A few dressed operators in place of all of T1 and T2: 7 electrons in 6 orbitals of H₃C···F···CH₂OH with F 1.37 Å from C2 and 3.51 Å from C6

The reacting complex H₃C···F···CH₂OH, with F 1.37 Å from C2 and 3.51 Å from C6, in a straight line. Bond lengths in Å: C2–H3 1.08. We keep 7 electrons in 6 localized ROHF/cc-pVDZ orbitals of the doublet, and freeze the other 28. Filled in the mean field: 1 = σ(F–C2), 2 = σ(C2–H3), 3 = p(F). Half filled: 4 = sp(C6). Empty: 5 = σ*(F–C2), 6 = σ*(C2–H3).

H = Σ h_pq E_pq + ½ Σ (pq|rs)(E_pq E_rs − δ_qr E_ps), where E_pq = a_p†a_q + b_p†b_q, and a and b annihilate up and down electrons. Our bounds are for this finite model, defined by these rounded integrals, with h_pq = h_qp, (pq|rs) = (qp|rs) = (rs|pq) and all others zero. Repulsion integrals under 5 were replaced by their mean field. All energies are in millihartree.
h11 = −4334, h22 = −2873, h33 = −3685, h44 = −1224, h55 = −2860, h66 = −2004, h12 = −132, h13 = −22, h14 = −5, h15 = −404, h16 = 7, h23 = −44, h25 = 137, h26 = −260, h36 = 47, h45 = 9, h56 = 97
(11|11) = 917, (11|22) = 387, (11|33) = 743, (11|44) = 146, (11|55) = 704, (11|66) = 397, (22|22) = 712, (22|33) = 294, (22|44) = 108, (22|55) = 447, (22|66) = 638, (33|33) = 891, (33|44) = 164, (33|55) = 570, (33|66) = 301, (44|44) = 575, (44|55) = 135, (44|66) = 109, (55|55) = 648, (55|66) = 454, (66|66) = 626
(12|12) = 9, (13|13) = 68, (15|15) = 182, (16|16) = 10, (25|25) = 27, (26|26) = 153, (35|35) = 25, (56|56) = 26
(11|12) = 16, (11|14) = 7, (11|15) = 151, (11|16) = −10, (11|23) = 8, (11|25) = −40, (11|26) = 86, (11|36) = −16, (11|56) = −27, (22|12) = 8, (22|13) = 11, (22|15) = −76, (22|16) = 22, (22|23) = −6, (22|25) = −6, (22|36) = 12, (22|45) = −5, (22|56) = −15, (33|12) = 6, (33|15) = 204, (33|16) = −16, (33|25) = −30, (33|26) = 45, (33|36) = −34, (33|56) = −22, (44|15) = 16, (44|26) = 5, (44|45) = 10, (55|12) = 12, (55|14) = 6, (55|15) = 31, (55|16) = −5, (55|23) = 5, (55|25) = −22, (55|26) = 108, (55|36) = −7, (55|45) = −5, (55|56) = −10, (66|12) = 5, (66|13) = 7, (66|15) = −76, (66|16) = 17, (66|23) = −5, (66|36) = 12, (66|45) = −5, (66|56) = −8
(12|13) = 5, (12|15) = −7, (12|16) = 7, (12|25) = −14, (12|26) = 10, (12|56) = −12, (13|35) = 32, (13|56) = −8, (15|16) = −13, (15|26) = −32, (15|36) = −16, (15|56) = −9, (16|25) = −11, (16|56) = −13, (23|26) = 6, (25|26) = −7, (25|56) = 22, (26|56) = 6

Can we bound the energy E of the lowest doublet to within 0.4 with a few well-chosen sums of cubic operators? The variational 2-RDM (two-electron reduced density matrix) lower bound, or bootstrap, is a semidefinite program. Its unknowns are the one- and two-body moments (expectation values), and it minimizes ⟨H⟩ under conditions that the true state meets. The moments that it finds, the minimizer, need not be those of any state. They can be taken real, and averaged over spin rotations. For an open shell, averaging over rotations makes the program smaller but the bound weaker. We start with the sum rules ⟨N⟩ = 7, ⟨E_pq N⟩ = 7⟨E_pq⟩ and ⟨S²⟩ = ¾, and with ⟨O†O⟩ ≥ 0 for every O that removes two electrons (the P condition), adds two (Q) or moves one (G). The three-index conditions T1 and T2 are large, so we impose them only on a few chosen operators, such as eigenvectors of their matrices at the current minimizer. Each can give a separate inequality, or a row of a small matrix, which covers their combinations too. At each step we try further conditions, shortlist them by their results, and from that list keep the cheapest that meets the target, or else the cheapest that gains at least two thirds as much as the best.

For orbital 1, say, α1 = a1†a1, β1 = b1†b1, α1′ = 1 − α1, n1 = E11, m1 = 2 − n1, S1 is its spin, and z1 and d1 project on zero and double occupation. A configuration lists the number of electrons in each orbital. The upper bound comes from a truncated configuration-interaction (CI) trial state, here CI in the configurations 222100, 202102, 022120, 112111, 121111, 220120, 122110, 202120, 002122, 022111, 112120 and 112102, at −14140.618. Its main configurations, with their weights rounded down, are 222100 98.4%, 202102 0.76%, 022120 0.63%, 112111 0.05%. We build several such states with the help of full CI, which is affordable here, and pick one with a small error. Full CI also guides the search, by showing how much is left to gain. Numbers are computed in floating point unless they are called proved. Proved bounds are rounded outwards. Unproved energies and gains can be off by 1 in their last digit, as we round them so that they add up. Working uses the printed numbers, an expectation value given without working uses the unrounded moments, and a 0 may be a small number rounded.

Step 1. P, Q and G give −14142.019, which leaves a gap of 1.401. We show a few of the moments, rounded, in units of 10⁻⁴. We mostly pick ones that differ a lot from the trial state's, or that a test below depends on.
moment | meaning | trial state | minimizer
m2n5 | holes in σ(C2–H3) times electrons in σ*(F–C2) | 15 | 57
m2n6 | holes in σ(C2–H3) times electrons in σ*(C2–H3) | 313 | 334
S1·S4 | spin correlation of σ(F–C2) and sp(C6) | 0 | 13
S4·S5 | spin correlation of sp(C6) and σ*(F–C2) | 0 | −42
S4·S6 | spin correlation of sp(C6) and σ*(C2–H3) | 0 | 36
E51² | a pair from σ(F–C2) to σ*(F–C2) | −1600 | −1633
E62² | a pair from σ(C2–H3) to σ*(C2–H3) | −1744 | −1788
Against the trial state, the minimizer changes the terms of H that move no electrons by +1.64. Among the others, it saves most on moving a pair from σ(C2–H3) to σ*(C2–H3) (−0.67), then a pair from σ(F–C2) to σ*(F–C2) (−0.59), then two electrons from σ(F–C2) and σ(C2–H3) to σ*(F–C2) and σ*(C2–H3) (−0.59).

Erdahl's T1 condition is ⟨O†O + OO†⟩ ≥ 0 for any sum O of products of three annihilators. The three-body terms cancel. T2 is like T1, but for products of a creator followed by two annihilators.
We count one eigenvector for each spin multiplet, and mark the quartets with a star. T1's lowest eigenvalues are −39, −22, −14, −12, −11, −9.4, −8.0*. T2's lowest eigenvalues are −52, −40, −26*, −24, −21, −21, −21. The lowest eigenvector of T2 begins 0.81 a6†b6a4 + 0.41 b6†b6b4 − 0.41 a6†a6b4 − 0.05 a5†b6a4 − 0.04 b5†b6b4. These terms carry over 99% of its weight, and on their own give ⟨O†O + OO†⟩ = −46.

To find the numbered tests, we scan thousands of simple three-index inequalities at the minimizer, and pick a few that it breaks, favouring short ones with a large estimated gain.

(1) This tests a diagonal element of T1 on σ(C2–H3), σ*(F–C2) and σ*(C2–H3), with u = a2a5a6, writing (u,v) for ⟨u†v + vu†⟩.
(u,u) = ⟨α2α5α6 + α2′α5′α6′⟩ = ⟨½ m2 − ¼ m2n5 − ¼ m2n6 + ¼ n5n6 + ⅓ S2·S5 + ⅓ S2·S6 + ⅓ S5·S6⟩ = ½(170) − ¼(57) − ¼(334) + ¼(40) + ⅓(1) + ⅓(−2) + ⅓(−2) = −3.75, which is impossible. The trial state gives 0.4.

T2′ extends T2 by letting each of its two squares add its own single annihilators, on any of the same orbitals, to O. Three sets in braces give the orbitals for each of O's three factors. Eigenvectors halfway to the trial state are taken at the mean of its moments and the minimizer's.
A condition's cost is its number of Lagrange multipliers: one for an equation or inequality, and r(r + 1)/2 for each spin block with r rows, which makes 2034 for P, Q and G. Its gain is the rise in the bound when we add it and solve again.
To search for good orbitals for a type of condition, we estimate the gains of many choices, solve with up to three of the most promising, and list the best. Other candidates may just take the orbitals of a numbered test. In all we solve with 12 conditions, and list 11.
condition | cost | gain
lowest T2 eigenvector | 1 | 0.001
T1 on {2}{5}{6} | 4 | 0.040
5 lowest T1 eigenvectors as separate inequalities | 5 | 0.512
5 lowest T2 eigenvectors as separate inequalities | 5 | 0.384
5 lowest T2 eigenvectors as one matrix | 11 | 0.412
5 lowest T1 eigenvectors as one matrix | 15 | 0.573
5 lowest T1 eigenvectors halfway to the trial state as one matrix | 15 | 0.619
10 lowest T1 eigenvectors as one matrix | 39 | 0.635
10 lowest T2 eigenvectors as one matrix | 46 | 0.580
T2 on {1,2}†{2}{5,6} | 46 | 0.324
T2′ on the commutators [H, a_p] | 171 | 0.000
We keep the 5 lowest T1 eigenvectors as separate inequalities, and the gap falls to 0.889.

Step 2.
moment | meaning | trial state | minimizer
z2 | σ(C2–H3) empty | 78 | 82
S1·S4 | spin correlation of σ(F–C2) and sp(C6) | 0 | −22
S2·S4 | spin correlation of σ(C2–H3) and sp(C6) | 0 | 31
E62² | a pair from σ(C2–H3) to σ*(C2–H3) | −1744 | −1774
E51E63 | electrons from σ(F–C2) to σ*(F–C2) and from p(F) to σ*(C2–H3) | 241 | 333

T1's lowest eigenvalues are −36, −17, −12, −7.8*, −7.5, −6.0, −5.4. T2's lowest eigenvalues are −48, −37, −23, −19*, −19, −17, −16*. The lowest eigenvector of T2 begins 0.77 a2†a4b2 − 0.39 a2†b4a2 + 0.38 b2†b4b2 + 0.12 a2†b4a1 − 0.11 b1†b4b2. These terms carry 92% of its weight, and on their own give ⟨O†O + OO†⟩ = −39.

(2) This tests the spins and occupations of σ(C2–H3) and sp(C6) with the T2′ operators u = a2E24 and v = m2a4.
(u,u) = ⟨m2 − z2 − 2 S2·S4⟩ = 167 − 82 − 2(31) = 23
(v,v) = ⟨m2 + 2 z2⟩ = 167 + 2(82) = 331
(u,v) = ⟨½ m2 + z2⟩ = ½(167) + 82 = 165.5
For O = 2u − v, (O,O) = 4(23) + 331 − 4(165.5) = −239, which is impossible. The trial state gives 18.8.

We solve with 12 conditions, and list 10.
condition | cost | gain
lowest T2 eigenvector | 1 | 0.003
(2) with any coefficients | 3 | 0.003
5 lowest T1 eigenvectors as separate inequalities | 5 | 0.087
5 lowest T2 eigenvectors as separate inequalities | 5 | 0.008
10 lowest T1 eigenvectors as separate inequalities | 10 | 0.117
5 lowest T1 eigenvectors as one matrix | 11 | 0.103
5 lowest T2 eigenvectors as one matrix | 11 | 0.009
5 lowest T2 eigenvectors halfway to the trial state as one matrix | 11 | 0.029
T2 on {1}†{6}{1,2,3} | 27 | 0.031
5 lowest T1 eigenvectors in one matrix with those kept | 46 | 0.167
We keep the 10 lowest T1 eigenvectors as separate inequalities, and the gap falls to 0.772.

Step 3. The unit is now 10⁻⁵.
moment | meaning | trial state | minimizer
m1n6 | holes in σ(F–C2) times electrons in σ*(C2–H3) | 106 | 242
m2n6 | holes in σ(C2–H3) times electrons in σ*(C2–H3) | 3130 | 3255
S4·S5 | spin correlation of sp(C6) and σ*(F–C2) | 0 | −104
S4·S6 | spin correlation of sp(C6) and σ*(C2–H3) | 0 | 87
E62² | a pair from σ(C2–H3) to σ*(C2–H3) | −17439 | −17737

T1's lowest eigenvalues are −216, −163, −93, −69, −50, −47*, −40. T2's lowest eigenvalues are −265, −238, −202, −192, −149, −137*, −134. The lowest eigenvector of T2 begins 0.69 a6†b6a4 − 0.37 a6†a6b4 + 0.32 b6†b6b4 − 0.27 a6†b5a1 − 0.16 b5†b6b4. These terms carry 81% of its weight, and on their own give ⟨O†O + OO†⟩ = −108.

(3) This tests the spins and occupations of σ(F–C2), σ(C2–H3) and σ*(C2–H3) with the T1 operators u = a1a2b6 and v = b1a2a6.
(u,u) = ⟨α1α2β6 + α1′α2′β6′⟩ = ⟨½ n6 + ¼ m1m2 − ¼ m1n6 − ¼ m2n6 + ⅓ S1·S2 − ⅓ S1·S6 − ⅓ S2·S6⟩ = ½(1665) + ¼(180) − ¼(242) − ¼(3255) + ⅓(−30) − ⅓(30) − ⅓(−26) ≈ −8.1, which is already impossible
(v,v) = ⟨β1α2α6 + β1′α2′α6′⟩ = ⟨½ n6 + ¼ m1m2 − ¼ m1n6 − ¼ m2n6 − ⅓ S1·S2 − ⅓ S1·S6 + ⅓ S2·S6⟩ = ½(1665) + ¼(180) − ¼(242) − ¼(3255) − ⅓(−30) − ⅓(30) + ⅓(−26) ≈ −5.4, which is already impossible
(u,v) = ⟨−a1†b6†b1a6⟩ = ⟨⅔ S1·S6⟩ = ⅔(30) = 20
For O = u − v, (O,O) = −8.1 + (−5.4) − 2(20) = −53.5, which is impossible. The trial state gives 11.4. Mixing in 53.5/64.9 ≈ 82% of the trial state would repair it, so alone it can close at most that much of the gap.

We solve with 12 conditions, and list 10.
condition | cost | gain
lowest T2 eigenvector | 1 | 0.002
(3) alone | 1 | 0.016
5 lowest T1 eigenvectors as separate inequalities | 5 | 0.013
5 lowest T2 eigenvectors as separate inequalities | 5 | 0.005
10 lowest T1 eigenvectors as separate inequalities | 10 | 0.040
5 lowest T2 eigenvectors halfway to the trial state as one matrix | 11 | 0.014
5 lowest T1 eigenvectors as one matrix | 15 | 0.057
5 lowest T2 eigenvectors as one matrix | 15 | 0.006
T1 on {1,2}{1,2}{5,6} | 39 | 0.060
5 lowest T1 eigenvectors in one matrix with those kept | 174 | 0.176
We keep the 5 lowest T1 eigenvectors in one matrix with those kept, and the gap falls to 0.596.

Step 4. The unit is now 10⁻⁴.
moment | meaning | trial state | minimizer
m2m3 | holes in σ(C2–H3) times holes in p(F) | 0 | 7
m2n6 | holes in σ(C2–H3) times electrons in σ*(C2–H3) | 313 | 326
n5n6 | electrons in σ*(F–C2) times electrons in σ*(C2–H3) | 10 | 19
E62² | a pair from σ(C2–H3) to σ*(C2–H3) | −1744 | −1774
E65² | a pair from σ*(F–C2) to σ*(C2–H3) | 22 | 27
Against the trial state, the minimizer changes the terms of H that move no electrons by +0.80. Among the others, it saves most on moving a pair from σ(C2–H3) to σ*(C2–H3) (−0.46), then a pair from σ(F–C2) to σ*(F–C2) (−0.25), then two electrons from σ(F–C2) and p(F) to σ*(F–C2) and σ*(C2–H3) (−0.16).

T1's lowest eigenvalues are −4.5, −3.9, −3.7, −3.2, −2.7, −2.5, −1.5*. T2's lowest eigenvalues are −7.2, −6.8, −6.0, −6.0, −5.7, −5.6, −4.9. The lowest eigenvector of T2 begins 0.33 a2†b6a2 + 0.30 b2†b6b2 − 0.25 b5†b6b5 − 0.24 b3†b6b3 + 0.23 a2†b5a1. These terms carry 37% of its weight, and on their own give ⟨O†O + OO†⟩ = 1505, so the small terms are what makes it negative.

(4) This tests the amplitude for moving a pair from σ*(F–C2) to σ*(C2–H3) with the T1 operators u = a2a6b6 and v = a2a5b5.
(u,u) = ⟨α2α6β6 + α2′α6′β6′⟩ = ⟨½ m2 + d6 − ½ m2n6⟩ = ½(166) + 80 − ½(326) = 0
(v,v) = ⟨α2α5β5 + α2′α5′β5′⟩ = ⟨½ m2 + d5 − ½ m2n5⟩ = ½(166) + 70 − ½(18) = 144
(u,v) = ⟨a6†b6†b5a5⟩ = ⟨½ E65²⟩ = ½(27) = 13.5
For O = 12u − v, (O,O) = 144(0) + 144 − 24(13.5) = −180, which is impossible. The trial state gives 142.

We solve with 12 conditions, and list 10.
condition | cost | gain
lowest T2 eigenvector | 1 | 0.065
(4) with any coefficients | 3 | 0.027
5 lowest T1 eigenvectors as separate inequalities | 5 | 0.123
5 lowest T2 eigenvectors as separate inequalities | 5 | 0.100
5 lowest T1 eigenvectors as one matrix | 15 | 0.132
5 lowest T1 eigenvectors halfway to the trial state as one matrix | 15 | 0.160
5 lowest T2 eigenvectors as one matrix | 15 | 0.127
10 lowest T2 eigenvectors as one matrix | 46 | 0.152
T2 on {2,5}†{6}{2,5,6} | 65 | 0.037
5 lowest T1 eigenvectors in one matrix with those kept | 279 | 0.226
We keep the 5 lowest T1 eigenvectors in one matrix with those kept, and the gap falls to 0.370.

These four additions cost 468, and meet the target. Leaving out each addition in turn would lose 0.000, 0.000, 0.000 and 0.226. So step 3's addition, the costliest that the target can spare, could now be dropped, which would save 174 and leave a gap of 0.370. For comparison, P, Q and G would leave 0.268 with all of T1 at a cost of 2695, or 0.185 with all of T2′ at a cost of 30201.

For the member of the multiplet with Sz = S, which S₊ annihilates, instead of the average over rotations, P, Q and G alone would cost 5772 and leave an energy gap of 1.230.

For the conditions that we kept, the Lagrange multipliers write H as a constant plus terms with nonnegative expectation values (a sum-of-squares certificate, too long to print). Rounding them and the trial state, checking in exact arithmetic and rounding the result outwards proves −14140.988 ≤ E ≤ −14140.617.
Evaluating the certificate in the trial state shows where the remaining gap is, rounded so as to add up: 0.014 in P, 0.107 in Q, 0.131 in G, 0.016 in step 3's addition and 0.102 in step 4's addition. The other conditions have under 0.001 each. Full CI gives −14140.802, so 0.184 of the gap is the trial state's own error.